16 spin-polarized fermions on Haldane's sphere at 2l = 29 with Gaussian repulsion in the n = 1 level

N = 16 spin-polarized fermions share the 30 orbitals of one Landau level on a sphere, a finite shell with l = 29/2. That is the value 2l = 2 N − 3 of the Moore–Read ν = 1/2 state. With n_m the number of pairs of angular momentum 2l − m (m odd), and Haldane's pseudopotentials V_m as coefficients,
H = 0.133 n₁ + 0.069 n₃ + 0.022 n₅ + 0.005 n₇ + 0.001 n₉.
These are the rounded values for exp(−r²/2) in the n = 1 Landau level, with r the chord in magnetic lengths ℓ and radius √(27/2). There is no neutralizing background. Bound the ground-state energy E.

Bounds are rounded outwards (lower ones down, upper ones up), and the certificate's constant down. Gaps come from the printed numbers.

The 15 numbers n_m ≥ 0 sum to 120. Spread evenly over the pair states they give 3.471, the mean energy of all 1.4×10⁸ states. The occupations 110000011111111000000011111100 of the L_z orbitals give E ≤ 2.978. An unrestricted determinant (0.4 s) gives E ≤ 2.949. Gaps to the best upper bound are given as shares of the 0.522 gained below that mean.

Minimizing ⟨H⟩ over mean n_m, under conditions that every state obeys, bounds E from below. The rank-k density multipole has the square G_k = 16 + 2 Σ R_k(m) n_m ≥ 0, where the 6j symbol in R_k(m) = 30(−1)^m{29/2 29/2 29−m; 29/2 29/2 k} makes it a polynomial in x = (29 − m)(30 − m)/449.5 − 1: R₁ = x, R₂ = (2697 x² + 6 x − 899)/1792. The 14 holes form h_m = n_m − (1/15) w_m ≥ 0 pairs in a channel of w_m states, so n₁ ≥ 19/5, n₃ ≥ 53/15, n₅ ≥ 49/15 and so on.
With G₁ alone, the minimum 0.119 has n₉ ≈ 119.28 and n₁₁ = 28/39, where R₁ ≈ −0.066, −0.239 and G₁ = 0. Dually, with rounded multipliers, every V_m ≥ 0.0013 + 0.0058 R₁, and Σ R_k n_m ≥ −8, so E ≥ 120·0.0013 − 8·0.0058 ≥ 0.109.
With G₁ and G₂ alone, the minimum 1.224 has n₅ ≈ 45.23, n₇ ≈ 45.87 and n₂₉ ≈ 28.91, where R₂ ≈ −0.332, −0.477, 1.000 and G₁ = G₂ = 0. Dually, again with rounded multipliers, every V_m ≥ 0.0163 + 0.0547 R₁ + 0.0383 R₂, so E ≥ 120·0.0163 − 8·0.0930 ≥ 1.212.
With G₁, …, G₃ alone, the minimum 2.433 has n₁ ≈ 8.63, n₅ ≈ 58.45, n₁₅ ≈ 0.170 and n₁₇ ≈ 52.75, where R₃ ≈ 0.115, −0.415, 0.425, 0.288 and G₁ = G₂ = G₃ = 0.
With G₁, …, G₄ alone, the minimum 2.530 has n₁ ≈ 13.76, n₅ ≈ 23.11, n₇ ≈ 38.45, n₁₇ ≈ 20.36 and n₁₉ ≈ 24.33, where R₄ ≈ −0.194, −0.006, 0.314, −0.432, −0.347 and G₁ = G₂ = G₃ = G₄ = 0.
Each row gives the bound, and the multipole that its minimum violates most, both from unrounded n_m.
conditions | E ≥ | gap | worst multipole | time
G_k, k ≤ 1 | 0.119 | 542% | G₂ = −103 | <1 ms
G_k, k ≤ 2 | 1.224 | 330% | G₃ = −97 | 2 ms
G_k, k ≤ 3 | 2.433 | 99% | G₁₅ = −40 | 2 ms
G_k, k ≤ 4 | 2.530 | 80% | G₇ = −32 | 2 ms
G_k, k ≤ 5 | 2.530 | 80% | G₇ = −32 | 2 ms
G_k, k ≤ 6 | 2.533 | 80% | G₇ = −40 | 2 ms
G_k, k ≤ 8 | 2.573 | 72% | G₉ = −28 | 4 ms
G_k, k ≤ 10 | 2.617 | 64% | G₁₄ = −18 | 4 ms
G_k, k ≤ 12 | 2.617 | 64% | G₁₄ = −18 | 8 ms
G_k, k ≤ 16 | 2.618 | 63% | G₁₇ = −17 | 20 ms
G_k, k ≤ 20 | 2.619 | 63% | G₂₇ = −4.4 | 20 ms
G_k, k ≤ 28 | 2.629 | 61% | all ≥ 0 | 40 ms
all G_k, holes | 2.638 | 60% | all ≥ 0 | 40 ms
Onsager's choice, subtracting the potential's own multipole expansion, gives 2.531 (gap 80%).

A rounded certificate for the full linear program subtracts
0.04029 G₁ + 0.03479 G₂ + 0.01691 G₃ + 0.00398 G₇ + 0.00168 G₈ + 0.00098 G₉ + 0.00036 G₁₄ + 0.00096 G₁₅ + 0.00112 G₁₆ + 0.00051 G₁₇ + 0.00293 G₂₇ + 0.00383 h₂₅ + 0.01333 h₂₇ + 0.02138 h₂₉
from H, leaving the constant −1.663994 and pair energies ≥ 0.035836. So E ≥ 120·0.035836 − 1.663994 ≥ 2.636. The best trial state's excess of 0.313 over that sits, by unrounded values, in G₂ (26%), G₃ (21%), G₁ (12%), G₇ (11%), G₂₇ (7%) and G₈ (5%), with the other 18% in smaller terms. The unrounded certificate, which isn't printed, proves the stronger 2.638.

For cubic O, O†O + OO† has no three-body part, so it constrains the n_m too. Its positivity for O = a†a†a† (T1: 39 blocks up to 5×5, 70 ms) gives 2.712 (gap 45%). Adding O = a†a†a (T2: 43 blocks up to 15×15, 0.2 s) gives 2.780 (gap 32%). In all, 2.780 ≤ E ≤ 2.949, with the lower bound from the run with T2, whose own certificate isn't printed.

The mean n_m for m ≤ 19 at each optimum, and the structure factor from all the unrounded n_m (uncertified):
m | x | spread evenly | linear program | + T1, T2 | best trial
1 | 0.81 | 15.72 | 11.42 | 11.45 | 12.06
3 | 0.56 | 14.62 | 5.15 | 10.46 | 13.25
5 | 0.33 | 13.52 | 31.48 | 20.36 | 15.63
7 | 0.13 | 12.41 | 12.23 | 15.45 | 14.71
9 | −0.07 | 11.31 | 9.47 | 10.83 | 12.15
11 | −0.24 | 10.21 | 5.81 | 8.21 | 9.46
13 | −0.39 | 9.10 | 5.36 | 7.44 | 8.14
15 | −0.53 | 8.00 | 7.85 | 7.59 | 7.88
17 | −0.65 | 6.90 | 8.39 | 7.93 | 7.21
19 | −0.76 | 5.79 | 12.57 | 7.53 | 6.33
G_k/16 for k = 1, …, 12, linear program: 0, 0, 0, 0.17, 2.62, 0.46, 0, 0, 0, 1.31, 1.40, 1.33.
+ T1, T2: 0.00, 0.04, 0.13, 0.63, 1.54, 0.49, 0.36, 0.37, 0.56, 0.80, 0.84, 0.77.
Best trial: 0.06, 0.15, 0.25, 0.72, 0.96, 0.53, 0.53, 0.61, 0.61, 0.60, 0.60, 0.60.

Adding ⟨H⟩ ≤ 2.949 and extremizing each quantity proves that every ground state has 7.17 ≤ ⟨n₁⟩ ≤ 14.97, 7.14 ≤ ⟨n₃⟩ ≤ 23.94, 0.92 ≤ ⟨G₅⟩ ≤ 29.76 and G₁ ≤ 4.37. As L(L + 1) = 224.75 G₁, its angular momentum is L ≤ 30, out of a possible 112.